A spin-4 Bose gas with collision energies 5, 0, 2, 4, 8: bounds for all particle numbers

N bosons of spin f = 4 share one spatial mode, so each has 9 states. With n_F the number of pairs of total spin F = 0, 2, 4, 6, 8,
H = 5 n₀ + 2 n₄ + 4 n₆ + 8 n₈.
Bound the ground-state energy E_N for every N, and the energy per pair e = lim 2E_N/N².

Bounds are rounded outwards (lower ones down, upper ones up). Gaps and percentages come from the printed numbers.

The energy per pair is linear in the fractions x_F of pairs with each F, and any condensate bounds it from above. In one Zeeman state the x_F are squared Clebsch–Gordan coefficients, and the energies are about 8 for |4⟩, 6.133 for |3⟩, 5.094 for |2⟩, 4.341 for |1⟩ and 4.733 for |0⟩. The lowest has x = (0, 50/231, 180/1001, 7/33, 56/143). Among all superpositions of two Zeeman states, the following have the two lowest interior minima. The state √p |3⟩ + √(1 − p) |−2⟩ has at most (92/15) p² + (3642/715) (1 − p)² + 5.00327 p(1 − p), which is at most 4.0142 at p = 0.416. The state √p |3⟩ + √(1 − p) |−1⟩ has at most (92/15) p² + 4.34100 (1 − p)² + (920/143) p(1 − p), which is at most 4.0283 at p = 0.278. Varying all 9 amplitudes gives e ≤ 3.9922, with x ≈ (<10⁻³, 0.204, 0.102, 0.440, 0.254).

For k = 1, …, 8, the rank-k multipole's square, N + 2 Σ R_k(F) n_F with the 6j symbol R_k(F) = 9{4 4 F; 4 4 k}, isn't negative. So G_k = Σ R_k(F) x_F ≥ −1/(N − 1), which tends to 0. Minimizing over the x_F under such conditions bounds e from below. Start from e ≥ 0 at x₂ = 1, and each time impose the violated one that gains most. Bounds come from the unrounded minima.
1. G₁ = (−20 x₀ − 17 x₂ − 10 x₄ + x₆ + 16 x₈)/20 is −0.85 there. Imposing G₁ ≥ 0 gives e ≥ 3.7777, at x₂ = 1/18 and x₆ = 17/18. In its place, G₆ (which was −0.51) would give 1.1756, G₄ (which was −0.15) would give 0.6497 and G₃ (which was −0.22) would give 0.6278.
2. G₂ = (1540 x₀ + 883 x₂ − 230 x₄ − 791 x₆ + 784 x₈)/1540 is −0.453 there. Imposing G₂ ≥ 0 gives e ≥ 3.9344, at x₂ ≈ 0.251, x₆ ≈ 0.514 and x₈ ≈ 0.235. In its place, G₃ (which was −0.16) would give 3.9160.
3. G₃ = (−770 x₀ − 167 x₂ + 365 x₄ − 119 x₆ + 196 x₈)/770 is −0.0741 there. Imposing G₃ ≥ 0 gives e ≥ 3.9906, at x₂ ≈ 0.202, x₄ ≈ 0.103, x₆ ≈ 0.444 and x₈ ≈ 0.251. In its place, G₆ (which was −0.020) would give 3.9578.
All 8 now hold. As Σ x_F = 1,
5 x₀ + 2 x₄ + 4 x₆ + 8 x₈ = 1712/429 + (9952/2145) G₁ + (8/39) G₂ + (148/195) G₃ + (887/143) x₀,
so for every N, (1712/429) N(N − 1) − (2404/429) N ≤ 2E_N ≤ 3.9922 N(N − 1).

Unrounded, the best condensate has G₁ ≈ 0, G₂ ≈ 0.0050, G₃ ≈ 0.00059, G₄ ≈ 0.13, G₅ ≈ 0.25, G₆ ≈ 0.026, G₇ ≈ 0.12, G₈ ≈ 0.12. With its energy rounded up to 3.9922, the excess of 0.0016 over 3.9906 comes from the certificate's terms (multiplier times value in the unrounded state), led by (8/39)·0.00504 for G₂ (65%) and (148/195)·0.000591 for G₃ (28%). The other 7% is rounding and smaller terms.

Any q of the bosons have at least the q-particle ground energy, so that energy per pair also bounds e. It can be taken for the plain H, or after subtracting the best multiples of the G_k.
q | levels | e ≥, plain | e ≥, with G_k | gap | time
2 | 5 | 0.0000 | 3.9906 | 0.23% | <1 ms
3 | 13 | 1.8816 | 3.9906 | 0.23% | 80 ms
4 | 33 | 2.3892 | 3.9906 | 0.23% | 90 ms
6 | 151 | 3.0751 | 3.9906 | 0.23% | 0.2 s
8 | 526 | 3.3143 | 3.9906 | 0.23% | 0.6 s
Gaps are shares of 211/45 − 3.9922, the gain over the mean pair energy. So 3.9906 ≤ e ≤ 3.9922. With the energy capped at that upper bound, the linear program proves that the optimal condensate has x₀ ≤ 0.001 and a spin per boson, √(20 G₁), of at most 0.09.

At finite N, the bounds on E_N are:
N | ≥ (same certificate) | ≥ (linear program at this N) | ≤ (diagonalization) | ≤ (condensate)
6 | 43.0 | 43.3 | 46.2 | 59.9
8 | 89.3 | 89.3 | 92.9 | 111.8
9 | 118.4 | 118.4 | 121.4 | 143.8
12 | 229.7 | 229.7 | 234.7 | 263.5
16 | 434.0 | 434.0 | 440.2 | 479.1